Band bottom of a tetragonal array of antidots with space group P4/nmm

A particle in the infinite continuum has H = −∇²/(4π²) + V. The cell is spanned by perpendicular vectors of lengths 1, 1 and 1.5. With centres in fractional coordinates, V = 4 in balls of radius 0.24 centred at (1/4, 1/4, 0.6) and (3/4, 3/4, 0.4); and V = 0 elsewhere. Bound its least energy E₀.

Bounds are rounded outwards (lower ones down, upper ones up), and each term in a sum's upper bound is rounded up. Percentage widths come from the printed numbers.

The balls fill f = 2×(4π/3)×0.24³/1.5 ≈ 0.07721 of the cell. So ⟨V⟩ ≈ 0.3088, its variance is σ² ≈ 1.140, and 0 ≤ E₀ ≤ 0.309. Wave vectors are listed in the reciprocal basis, so exp(2πi G·r) is periodic for integers G = (h, j, l), and |G|² = h² + j² + (4/9)l². The ground state is periodic, and every wave but the constant has kinetic energy t = |G|² ≥ 4/9. Temple's bound is ⟨V⟩ − σ²/(4/9 − ⟨V⟩) ≥ −8.10, no better than min V. Capping all those t at 4/9 lowers H to 4/9 + V minus 4/9 times the projector on the constant. So E is a lower bound if 4/9 + V − E is positive, with harmonic mean at least 4/9. At E = 0.031 that mean is 1/(0.07721/(4/9 + 3.969) + 0.92279/(4/9 − 0.031)) ≈ 0.4446.

The Fourier coefficients are V(G) = V f F S, where F = 3(sin x − x cos x)/x³ at x = 2π|G| × radius, and S is the mean of exp(−2πi G·r) over the centres. Let w sum |V(G)|² over a set of equivalent G, so that by Parseval the w total σ². Among the first shells, it vanishes for (1, 0, 0). Off the constant, H ≥ t, so by the Schur complement any E below 4/9 with Σ w/(t − E) ≤ ⟨V⟩ − E is a lower bound. Try E = −0.212, with F and w calculated from unrounded values:

G | count | t | x | F | S | w | w/(t + 0.212) ≤
(0, 0, 1) | 2 | 4/9 | 1.01 | 0.903 | −0.809 | 0.1017 | 0.1550
(1, 0, 1) | 8 | 13/9 | 1.81 | 0.708 | 0.588 | 0.1321 | 0.0798
(0, 0, 2) | 2 | 16/9 | 2.01 | 0.650 | 0.309 | 0.00769 | 0.0039
(1, 1, 0) | 4 | 2 | 2.13 | 0.613 | −1 | 0.1434 | 0.0649
(1, 1, 1) | 8 | 22/9 | 2.36 | 0.544 | 0.809 | 0.14769 | 0.0556
(1, 0, 2) | 8 | 25/9 | 2.51 | 0.495 | −0.951 | 0.1693 | 0.0567
(1, 1, 2) | 8 | 34/9 | 2.93 | 0.366 | −0.309 | 0.00978 | 0.0025

The remaining 0.4283, or 38% of σ², has t ≥ 4 and adds at most 0.1017. The total, 0.5201, is under ⟨V⟩ − E ≥ 0.5208, so E₀ ≥ −0.212, which is worse than 0.031, and even than min V.

Now keep all waves below t = Λ, and write [g] for a function's matrix in them. Schur's bound subtracts ([V²] − [V]²)/(Λ − E) from [V]. Capping the kinetic energy at Λ replaces [V] by [1/(Λ + V − E)]⁻¹ − Λ + E, since a positive g is at least [1/g]⁻¹. Either way, E is a lower bound if t plus that matrix has no eigenvalue below E.

waves | Λ | Ritz (upper) | Schur | capped | width/(⟨V⟩ − E₀) | time
1 | 4/9 | 0.31 | −0.70 | 0.03 | 137% | 4 ms
17 | 2 | 0.132 | −0.154 | 0.082 | 24% | 6 ms
45 | 4 | 0.109 | 0.085 | 0.094 | 7.3% | 14 ms
145 | 76/9 | 0.1061 | 0.0972 | 0.0997 | 3.1% | 36 ms
375 | 16 | 0.1047 | 0.1017 | 0.1021 | 1.3% | 0.3 s
1009 | 265/9 | 0.1042 | 0.1029 | 0.1030 | 0.59% | 2.4 s

So 0.1030 ≤ E₀ ≤ 0.1042. The table's percentages take ⟨V⟩ − E₀ as 0.2046. From 145 waves on, the width falls about as Λ^−1.3. The Ritz state has kinetic energy 0.069, and 0.87% of its weight in the balls, which fill 7.7%.

Second-order perturbation theory has Σw/t ≈ 0.2288 + 0.0915 + 0.0043 + 0.0717 + 0.0604 + 0.0609 + 0.0026, plus at most 0.1071. Its energy, in [−0.319, −0.211], is provably too low.

At other strengths:

V scaled by | ⟨V⟩ | capped, one wave | E₀ from 375 waves
−1 | −0.309 | −3.594 | [−1.779, −1.730]
0.25 | 0.077 | 0.024 | [0.0519, 0.0524]
1 | 0.309 | 0.031 | [0.1021, 0.1047]
4 | 1.235 | 0.033 | [0.1357, 0.1440]